Lower bounds from smaller clusters, for charges (+3, −1, −1, −1) of masses (5, 1.5, 1, 1) in a plane

Four point charges move in a continuous plane, with H = Σ pᵢ²/2mᵢ + Σᵢ<ⱼ qᵢqⱼ/rᵢⱼ and ħ = 1. Particles 1 to 4 have charges +3, −1, −1, −1 and masses 5, 1.5, 1, 1. E is the bottom of the spectrum, at zero total momentum, with identical particles symmetric in space. Labels such as 12 name groups of particles. Bound E by splitting H.

Bounds are rounded outwards (lower ones down, upper ones up). Gaps, and percentages of them, come from the printed numbers.

If H is split into pieces, E is at least the sum of their ground energies. An attraction −g/r with kinetic energy νk²/2, where the momentum k is conjugate to the separation, has the ground energy −2g²/ν. An isolated pair has ν = 1/mᵢ + 1/mⱼ:
attracting pairs | g | ν | energy alone
12 | 3 | 13/15 | −20.77
13, 14 | 3 | 1.2 | −15

Drop the repulsions (23, 24, 34) and divide each particle's kinetic energy equally among its attractions. Rounded down, the pairs get ν₁₂ = 11/15; ν₁₃ = ν₁₄ = 16/15, so E ≥ −2[9/(11/15) + 2 × 9/(16/15)] ≥ −58.30. Better, particle 1 gives all to 12. Then ν₁₂ = 13/15; ν₁₃ = ν₁₄ = 1, and E ≥ −2[9/(13/15) + 2 × 9/1] ≥ −56.77.

At zero total momentum p₁ can be eliminated, and any combination Σcₙpₙ with cⱼ − cᵢ = 1 (and c₁ = 0) is conjugate to the separation of i and j. A semidefinite program picks
k₁₂ = p₂ + 0.13p₃ + 0.13p₄, ν₁₂ = 0.853
k₁₃ = 0.07p₂ + p₃ + 0.08p₄, ν₁₃ = 1.175
k₁₄ = 0.07p₂ + 0.08p₃ + p₄, ν₁₄ = 1.175
To three decimals, Σνk² is 0.865p₂² + 1.197p₃² + 1.197p₄² + 0.399p₂·p₃ + 0.399p₂·p₄ + 0.405p₃·p₄, and twice the kinetic energy is 0.867p₂² + 1.2p₃² + 1.2p₄² + 0.4p₂·p₃ + 0.4p₂·p₄ + 0.4p₃·p₄. Unrounded, the latter minus the former is positive semidefinite. So E ≥ −2[9/0.853 + 2 × 9/1.175] ≥ −51.75.

A triple can also keep part of a repulsion. Each takes a positive part of the kinetic form, which fixes its three ν (rounded here, with their shares of the isolated values; the rest of each is spent in triples that lack that pair). Its energy is at least inf (hφ)/φ for its Hamiltonian h and any φ > 0 (Barta). Here log φ is a polynomial of 255 terms in compactified distances, and Bernstein expansions verify the infimum. With optimized shares:
123 (and likewise 124): potential −1.5/r₁₂ − 1.59/r₁₃ + 1/r₂₃, with ν₁₂ = 0.4331 (50%), ν₁₃ = 0.6081 (51%), ν₂₃ = 0.7175 (43%). Its pair 12 alone would have −10.39, and the triple is above −12.936.
134: potential −1.41/r₁₃ − 1.41/r₁₄ + 1/r₃₄, with ν₁₃ = 0.5905 (49%), ν₁₄ = 0.5905 (49%), ν₃₄ = 0.8462 (42%). Its pair 13 alone would have −6.734, and the triple is above −8.863.
So E ≥ −2 × 12.936 − 8.863 ≥ −34.74.

From above, 200 correlated Gaussians give E ≤ −34.09, in ball arithmetic. Relative to that energy:
pieces | E ≥ | gap | seconds
pairs, equal shares | −58.30 | 71% | –
pairs, tuned shares | −56.77 | 67% | –
pairs, mixed momenta | −51.75 | 52% | 0.04
triples | −34.74 | 1.9% | 99
Thus −34.74 ≤ E ≤ −34.09, from the row for triples. Triples close 96% of the gap that pairs leave.

The rest is uncertified. The triples' own trial energies add up to −34.50, so up to about 37% of their gap comes from bounding them, and the rest from the splitting. With the repulsions dropped, the best triples would give about −51.5. In the Gaussian state the repulsion is 10.1 (23, 24) and 3.91 (34), or 79% of the pairs' gap of 17.66. Each triple's mean in that state exceeds its bound. The last column is the loss, relative to |E|, of the best splitting without that triple and its copies.
triple | mean | excess, over all copies | loss without it
123 (×2) | −12.717 | 0.438 | 33%
134 | −8.665 | 0.198 | 12%

The relaxations' optimal ⟨1/r⟩, beside the Gaussian state's:
pairs | coupling | pairs' optimum | triples' optimum | Gaussians
12 | −3 | 14.1 | 12 | 12.4
13, 14 | −3 | 10.2 | 7.5 | 7.50
23, 24 | +1 | dropped | 4.7 | 5.03
34 | +1 | dropped | 3.6 | 3.91